A lower bound worked in full for LiNH with Li–N–H at 135°, (3e, 3o)

The model geometry is linear, with these bond lengths in Å: Li–N 1.68; N–H 1.02. From there the angle Li–N–H is set to 135°. H is the Coulomb Hamiltonian of 3 electrons in the 3 natural orbitals of a ²A′ CASSCF/cc-pVDZ solution, with 4 inner orbitals (4 a′) kept full.

Orbitals (Cs labels; main atomic weights):
1 (a″): N 2pπ
2 (a′): N 2p
3 (a″): π*(Li–N); Li 2p 56%, N 2p 9%, non-valence 35%

With E_pq = Σ_σ a†_pσ a_qσ, and leaving out the constant energy of the nuclei and inner orbitals, H = Σ h_pq E_pq + ½ Σ (pq|rs)(E_pq E_rs − δ_qr E_ps). The integrals below, rounded to whole millihartrees (mEh), define this finite model, whose lower bounds say nothing about the continuum. Those not related to them by permutation symmetry are zero.
h₁₁ = −1354, h₂₂ = −1438, h₃₃ = −687, h₁₃ = 337
(11|11) = 545, (22|22) = 635, (33|33) = 417, (11|22) = 529, (11|33) = 457, (22|33) = 450
(12|12) = 28, (13|13) = 129, (23|23) = 15
(11|13) = −166, (12|23) = −13, (13|22) = −172, (13|33) = −132

Enclose its lowest doublet energy E by a trial state and a certificate short enough to check.

Energy bounds are rounded outwards (lower ones down, upper ones up), and floors on eigenvalues and the certificate's constant are rounded down. Gaps come from the printed energies.

The determinant Φ with occupations |210⟩ has E₀ = 2h₁₁ + h₂₂ + (11|11) + 2(11|22) − (12|12) = −2571. These orthogonal functions have its spin:
E₃₁²Φ/2, with coupling to Φ (13|13) = 129, lies −2h₁₁ + 2h₃₃ − (11|11) + (33|33) − 2(11|22) + 2(22|33) + (12|12) − (23|23) = 1061 above it
E₂₁E₃₂Φ, with squared norm 2 and coupling to Φ −h₁₃ − (11|13) + 2(12|23) − (13|22) = −25
On Φ and these, H − E₀ has the lower triangle [0; 129, 1061; −25, −20, 968]. The coefficients 1, −0.12, 0.02 give E ≤ −2571 − 16.1984/1.0152 ≤ −2586.95. Full CI, which is numerically exact, gives E ≤ −2587.177, so the correlation energy E₀ − E is 16.177 mEh.

On 3 electrons, H is a sum over pairs of K = (h + h′)/2 + v, where h and h′ act on the pair's two electrons and v is their repulsion. A doublet has on average 1.5 singlet and 1.5 triplet pairs. Each costs at least K's lowest eigenvalue for its spin (the D condition). The normalized pair 11 has 2×(−1354)/2 + 545 = −809.0, and 12 has (−1354 − 1438)/2 + 529 ± 28. Here are K's blocks, as rounded lower triangles, each with a floor on its eigenvalues that was proved by exact elimination.
Singlet 11, 13, 22, 33: [−809.0; 3.5, −434.5; 28.0, −18.4, −803.0; 129.0, 51.6, 15.0, −270.0] ≥ −850.6
Singlet 12, 23: [−839.0; −16.5, −597.5] ≥ −840.2
Triplet 12, 23: [−895.0; −9.5, −627.5] ≥ −895.4
Triplet 13: −692.5
So E ≥ −1.5×850.6 − 1.5×895.4 = −2619.0, a gap of 197% of the correlation energy.

Holes give the Q condition. The full shell has the Fock elements F₁₁ = −1354 + 545 + 2×529 − 28 + 2×457 − 129 = 1006, F₂₂ = −1438 + 635 + 2×529 − 28 + 2×450 − 15 = 1112, F₃₃ = −687 + 417 + 2×457 − 129 + 2×450 − 15 = 1400 and F₁₃ = −292, and the energy tr(h + F) = 39. Its 3 holes have −F for h and the same repulsion, and form 1.5 singlet and 1.5 triplet pairs.
Singlet 11, 13, 22, 33: [−461.0; −28.3, −617.0; 28.0, −18.4, −477.0; 129.0, 19.8, 15.0, −983.0] ≥ −1015.0
Singlet 12, 23: [−502.0; −39.0, −791.0] ≥ −796.2
Triplet 12, 23: [−558.0; 13.0, −821.0] ≥ −821.7
Triplet 13: −875.0
So E ≥ 39 − 1.5×1015.0 − 1.5×875.0 = −2796.0, a gap of 1291%.

Subtracting squares first does better. Let γ_pq = ⟨E_pq⟩ and Γ_pq,rs = Σ_στ ⟨a†_pσ a†_qτ a_sτ a_rσ⟩ = Γ_qp,sr = Γ_rs,pq in a real state, so that ⟨H⟩ = Σ h_pq γ_pq + ½ Σ (pr|qs) Γ_pq,rs. ‖B‖² is ⟨B†B⟩ summed over any spin components, P†_pq = a†_p↑a†_q↓ + a†_q↑a†_p↓ (one term if p = q), and σ_pq = a†_p σ a_q with Pauli's matrices.
s₁ = ‖σ₁₃ − 0.12σ₃₁ + 0.04σ₂₂‖² = 0.0432γ₁₁ + 0.0048γ₂₂ + 3γ₃₃ − 2.0288Γ₁₃,₁₃ − 1.0144Γ₁₃,₃₁ − 0.0048Γ₂₂,₂₂ + 0.72Γ₁₁,₃₃ − 0.1408Γ₁₂,₂₃ − 0.0704Γ₁₂,₃₂
s₂ = ‖P†₂₂ + 0.29P†₁₁ + 0.04P†₃₃‖² = 1.0857 − 0.0841γ₁₁ − γ₂₂ − 0.0016γ₃₃ + 0.04205Γ₁₁,₁₁ + 0.5Γ₂₂,₂₂ + 0.0008Γ₃₃,₃₃ + 0.29Γ₁₁,₂₂ + 0.0116Γ₁₁,₃₃ + 0.04Γ₂₂,₃₃
s₃ = ‖P†₁₂‖² = 2 − γ₁₁ − γ₂₂ + Γ₁₂,₁₂ + Γ₁₂,₂₁
s₄ = ‖P†₁₁ − 0.68P†₁₃ + 0.12P†₃₃‖² = 1.9392 − 1.4624γ₁₁ − 0.4768γ₃₃ + 1.5232γ₁₃ + 0.5Γ₁₁,₁₁ + 0.4624Γ₁₃,₁₃ + 0.4624Γ₁₃,₃₁ + 0.0072Γ₃₃,₃₃ − 1.36Γ₁₁,₁₃ + 0.12Γ₁₁,₃₃ − 0.1632Γ₁₃,₃₃

In ⟨H⟩ − 167.7s₁ − 88.7s₂ − 12s₃ − 7.7s₄, these coefficients change:
constant: −1.0857×88.7 − 2×12 − 1.9392×7.7 ≥ −135.24
γ₁₁: −1354 − 0.0432×167.7 + 0.0841×88.7 + 12 + 1.4624×7.7 ≈ −1330.52
γ₂₂: −1438 − 0.0048×167.7 + 88.7 + 12 ≈ −1338.1
γ₃₃: −687 − 3×167.7 + 0.0016×88.7 + 0.4768×7.7 ≈ −1186.29
γ₁₃: 674 − 1.5232×7.7 ≈ 662.27
Γ₁₁,₁₁: 272.5 − 0.04205×88.7 − 0.5×7.7 ≈ 264.92
Γ₁₂,₁₂: 529 − 12 = 517
Γ₁₂,₂₁: 28 − 12 = 16
Γ₁₃,₁₃: 457 + 2.0288×167.7 − 0.4624×7.7 ≈ 793.67
Γ₁₃,₃₁: 129 + 1.0144×167.7 − 0.4624×7.7 ≈ 295.55
Γ₂₂,₂₂: 317.5 + 0.0048×167.7 − 0.5×88.7 ≈ 273.95
Γ₃₃,₃₃: 208.5 − 0.0008×88.7 − 0.0072×7.7 ≈ 208.37
Γ₁₁,₁₃: −332 + 1.36×7.7 ≈ −321.53
Γ₁₁,₂₂: 28 − 0.29×88.7 ≈ 2.28
Γ₁₁,₃₃: 129 − 0.72×167.7 − 0.0116×88.7 − 0.12×7.7 ≈ 6.3
Γ₁₂,₂₃: −26 + 0.1408×167.7 ≈ −2.39
Γ₁₂,₃₂: −344 + 0.0704×167.7 ≈ −332.19
Γ₁₃,₃₃: −264 + 0.1632×7.7 ≈ −262.74
Γ₂₂,₃₃: 15 − 0.04×88.7 ≈ 11.45
Sharing each, unrounded, among its equal moments gives new integrals, and a new K.
Singlet 11, 13, 22, 33: [−800.68; 6.79, −169.18; 2.28, −18.38, −790.20; 6.30, 48.36, 11.45, −769.54] ≥ −801.93
Singlet 12, 23: [−801.31; −1.72, −797.20] ≥ −801.95
Triplet 12, 23: [−833.31; −0.66, −827.20] ≥ −833.39
Triplet 13: at least −760.30
So E ≥ −135.24 − 1.5×801.95 − 1.5×833.39 = −2588.25, a gap of 6.6%, and with the short trial state −2588.25 ≤ E ≤ −2586.95.

What each square buys, with the weights optimized afresh each time:
square | E ≥ with those up to it | E ≥ with all but it
s₁ | −2609.1 | −2601.6
s₂ | −2598.4 | −2609.1
s₃ | −2589.7 | −2598.4
s₄ | −2588.3 | −2589.7

A semidefinite program over all squares of aa, a†a† and a†a (DQG) certifies −2587.508 (a gap of 2.0%, in 0.03 s). Adding T1 and T2′, the sums of two squares of cubic operators whose three-electron terms cancel, gives −2587.178 (exact but for rounding).